Barta's bound for the XY model on a 9-site fragment of the honeycomb lattice

For 9 spins 1/2, H = Σ (SᵢˣSⱼˣ + SᵢʸSⱼʸ) over 8 bonds: 1–2, 2–4, 3–4, 3–5, 4–6, 6–7, 7–8, 8–9. Bound the lowest energy E with total Sᶻ = 1/2, and the step from E to the lowest energy with Sᶻ = 3/2.

Bounds are rounded outwards (lower ones down, upper ones up) unless marked “about”, and the stars' minima are rounded down. Errors and the step's range come from the printed bounds.

Rotating the sublattice {2,3,6,8} by π about z (Marshall) makes every exchange element −1/2, so E ≥ min Hψ/ψ for any ψ > 0 on the 126 configurations with 4 spins down. If a counts antiparallel bonds, ψ = 1 has Hψ/ψ = −0.5a. As a is at most 8 and averages 8×2×4×5/(9×8) = 40/9, −4 ≤ E ≤ −2.222.

Take ψ = tᵃ with t = 1.19. Exchanging an antiparallel bond's spins adds −½t^(the change in a) to the diagonal energy. The worst configuration at each a:
a | configurations | down spins of the worst | Hψ/ψ
8 | 1 | {2,3,6,8} | −½(3t⁻¹ + 2t⁻² + 3t⁻³) ≥ −2.857
7 | 8 | {1,3,6,8} | −½(t + 4t⁻¹ + 2t⁻²) ≥ −2.982
6 | 18 | {2,3,7,8} | −½(t² + t + 4t⁻¹) ≥ −2.984
5 | 32 | {2,3,4,8} | −½(t³ + 2t + 1 + t⁻¹) ≥ −2.953
4 | 38 | {1,5,6,7} | −½(t³ + t² + 2t) ≥ −2.741
3 | 19 | {2,4,6,7} | −½(t³ + t² + t) ≥ −2.146
2 | 9 | {1,2,4,6} | −½(t³ + t²) ≥ −1.551
1 | 1 | {6,7,8,9} | −½(t³) ≥ −0.843
So E ≥ −2.984. Raising t worsens the row a = 6, and lowering it a = 7. Numerically, those values of a hold 33% and 22% of the true state's weight.

For comparison, a star of d bonds with Sᶻ = m has its lowest level at −Δ/4 − ½√((d+1)²/4 + (Δ² − 1)m²) if |m| ≤ (d − 1)/2, where Δ = 0 is the zz coupling. Its polarized states, at Δd/4, lie higher. H is the sum of the stars of 2 bonds around {2,3,6,8}, with the minima −½√(1.5² − 1×0.5²), so E ≥ −4×0.708 = −2.832.

The eigenvector certifies −2.64842 ≤ E ≤ −2.64841. Barta's and Rayleigh's bounds, each optimized, with parameters counted after symmetry and errors relative to that upper end:
  tᵃ (1 parameter): −2.984 (13%) and −2.516 (5.0%)
  a factor per bond and site (12 parameters): −2.791 (5.4%) and −2.604 (1.7%)
  + pairs at distance 2 (18 parameters): −2.719 (2.7%) and −2.6418 (0.25%)
  + all pairs (23 parameters): −2.670 (0.82%) and −2.64754 (0.033%)
Rayleigh's best t is about 1.354, and at its unrounded value Barta's bound is about −3.5.

With 3 spins down, such functions give [−2.335, −2.31509]. So by them alone the step lies between −2.335 + 2.64754 = 0.31254 and −2.31509 + 2.67 = 0.35491. That sector's eigenvector certifies [−2.31596, −2.31595], and the two eigenvectors narrow the difference to [0.33245, 0.33247].